A lower bound on the ²P° energy of P¹²⁺, starting from three moments of the distance between electrons

In P¹²⁺, N = 3 electrons move around a fixed nucleus of charge Z = 15. In atomic units their nonrelativistic Hamiltonian is H = Σ h_i + Σ 1/r_ij, with h = −½∇² − Z/r and the second sum over the 3 pairs. We bound E, the lowest energy with total spin S = 1/2, orbital angular momentum L = 1 and odd parity, in the continuum and not just in a basis set. H conserves those and the z components of S and L, so we fix them all. States and levels of H always mean those of this sector. Working is shown rounded, but the final bounds have been verified in interval arithmetic from the exact integrals. Bounds on E are rounded outwards, and the windows between them come from the printed numbers. Some other working uses unrounded values, so its last digits may not match, and a number printed as zero may only be small.

Shells and pairs
The levels of h are −Z²/2n², which is −112.5 for the K shell (1s) and −28.125 for the L shell (2s and 2p). Call everything orthogonal to them external, or X. There h ≥ −Z²/18 = −12.50. The lowest occupation of the shells is K²L, with a one-electron energy of −(9/8)Z² = −253.125. Its only ²P° term comes from the configuration 1s² 2p.

The mean of any function of r₁₂ in a pair state is a combination of the direct and exchange radial integrals F^k and G^k of its k-th Legendre component. For Z = 1 these are:
integral | r₁₂ | 1/r₁₂ | 1/r₁₂²
F⁰(1s,1s) | 35/16 | 5/8 | 2/3
F⁰(1s,2p) | 2549/486 | 59/243 | 0.08833
G¹(1s,2p) | −896/2187 | 112/2187 | 256/3645

They scale as 1/Z, Z and Z². Here are the pair states at Z = 15, with the mean number of pairs that the ²P° term has in each.
pair | number | integrals | ⟨r₁₂⟩ | ⟨1/r₁₂⟩ | ⟨1/r₁₂²⟩
1s² ¹S | 1 | F⁰ | 0.1458 | 9.375 | 150.0
1s2p ¹P° | 1/2 | F⁰ + (1/3)G¹ | 0.3406 | 3.898 | 25.14
1s2p ³P° | 3/2 | F⁰ − (1/3)G¹ | 0.3588 | 3.386 | 14.61

The upper bound
Summed over the pairs, the repulsion is 9.375 + (1/2)·3.898 + (3/2)·3.386 = 16.40, so the hydrogenic state has the energy −236.72. With Z − q in place of Z in its orbitals, it has −(9/8)(Z² − q²) + 1.094(Z − q). That is least at q = 0.486, and gives E ≤ −236.98. Hydrogenic orbitals with the separate charges 14.7 for 1s and 13.3 for 2p give E ≤ −237.17.

A first lower bound
Bazley's inequality says that 1/r₁₂ ≥ Π(Π r₁₂ Π)⁻¹Π for any projector Π on pair states. For each pair we may choose Π according to where the other electrons are, since that commutes with everything that acts on the pair. Take Π to project on the KK or KL pair states, whichever makes the number of K electrons 2, and Π = 0 if neither does. The resulting Hamiltonian conserves the occupation of the shells. With two K electrons, each pair within the K and L shells keeps a repulsion of 1/⟨r₁₂⟩. All other pairs keep nothing.

In K²L the repulsion kept is 6.857 + (1/2)·2.936 + (3/2)·2.787 = 12.51, which gives an energy of −240.62. Each other occupation that occurs in the sector has a floor under its energy.
occupation | one-electron energy ≥ | lowest term | repulsion kept | floor
K²X | −237.50 | 1s² ¹S | 6.86 | −230.64
KL² | −168.75 | – | 0 | −168.75
KLX | −153.12 | – | 0 | −153.12
KX² | −137.50 | – | 0 | −137.50
L³ | −84.38 | – | 0 | −84.38
L²X | −68.75 | – | 0 | −68.75
LX² | −53.12 | – | 0 | −53.12
The only remaining occupation that symmetry doesn't rule out is X³, with a floor of −37.50.
Every floor is higher, so E ≥ −240.62.

Spending the spare energy
The other occupations have energy to spare, and we can trade it for more repulsion in the lowest one. Write V = 1/r₁₂, W = Π(Π r₁₂ Π)⁻¹Π and Q = 1 − Π. Bazley's inequality loses Δ = ΠVΠ − W. For any operator Y, expanding (1 − r₁₂Y)†V(1 − r₁₂Y) ≥ 0 gives V ≥ Y + Y† − Y†r₁₂Y. With Y = (1 − τ)W + τVΠ, that is V ≥ ΠVΠ − (1 − τ)²Δ + τ(QVΠ + ΠVQ). The last term takes the pair out of Π, and we remove it by completing a square with any κ > 0:
V ≥ ΠVΠ − (1 − τ)²Δ − τ²σ²/κ − κQ, where σ² = ΠV²Π − (ΠVΠ)².
The best τ is Δκ/(Δκ + σ²), which recovers τΔ. In return, a pair that is outside Π now attracts with strength κ. We use this only where the other electrons' shells are those of K²L less a pair in Π, with its own κ and τ for KK and KL pairs, and keep Bazley's inequality elsewhere.

For example, 1s2p ³P° has Δ = 3.386 − 1/0.3588 = 0.599 and σ² = 14.61 − 3.386² = 3.14. For small κ a class of pairs recovers about κΔ²/σ². Q can be divided as well. Let a pair with both electrons external pay κ′ in place of κ. If σ′² is the share of σ² that comes from such states, then σ²/κ becomes (σ² − σ′²)/κ + σ′²/κ′. Finding σ′² takes further exact integrals, beyond the three moments. Summed over the pairs:
pairs | Δ | σ² | σ′² | Δ²/σ²
KK | 2.52 | 62.1 | 43.1 | 0.10
KL | 1.38 | 9.69 | 3.60 | 0.20

Each other occupation pays for every pair whose removal leaves the same shells as removing a pair from K²L. Its spare energy, the height of its floor above −240.62, has to cover both that payment and the gain in the bound.
occupation | spare energy | payment
K²X | 9.98 | 2κ_KL
KL² | 71.87 | 2κ_KK + κ_KL
KLX | 87.49 | κ_KK + κ_KL
KX² | 103.1 | κ′_KL
L³ | 156.2 | 3κ_KK
L²X | 171.9 | 2κ_KK
LX² | 187.5 | κ′_KK

The occupation with the least to spare for each payment is K²X. A unit of its spare energy buys at first 0.20/2 = 0.098 from KL pairs, if κ′ = κ. It pays nothing for KK pairs, so only the other occupations limit κ_KK. We optimize the prices in several forms, to two digits, and note which occupation has the least left over.
form | κ_KK | κ_KL | κ′_KK | κ′_KL | least left over | gain
all equal | 4.5 | 4.5 | 4.5 | 4.5 | K²X | 0.93
only KK pairs | 35 | 0 | 35 | 0 | KL² | 1.48
only KL pairs | 0 | 4.7 | 0 | 4.7 | K²X | 0.55
κ′ = κ in each class | 32 | 4 | 32 | 4 | K²X | 1.92
all free | 32 | 3.7 | 180 | 100 | K²X | 2.51

The proof
KK pairs: σ²/κ is 19.0/32 + 43.1/180 = 0.833, so take τ = 0.75 ≈ 2.52/(2.52 + 0.833). The loss is 0.25²·2.52 + 0.75²·0.833 = 0.626.
KL pairs: σ²/κ is 6.08/3.7 + 3.60/100 = 1.68, so take τ = 0.45 ≈ 1.38/(1.38 + 1.68). The loss is 0.55²·1.38 + 0.45²·1.68 = 0.757.
So K²L keeps a repulsion of 16.40 − 1.38 = 15.02, for an energy of −238.11. After paying, the lowest other floors are −230.64 − 2·3.7 = −238.04 for K²X, −137.50 − 100 = −237.50 for KX² and −168.75 − 2·32 − 3.7 = −236.45 for KL².

Result
−238.11 ≤ E ≤ −237.17. The window of 0.94 is 5.7% of the hydrogenic state's repulsion, where Bazley's inequality alone left 3.45.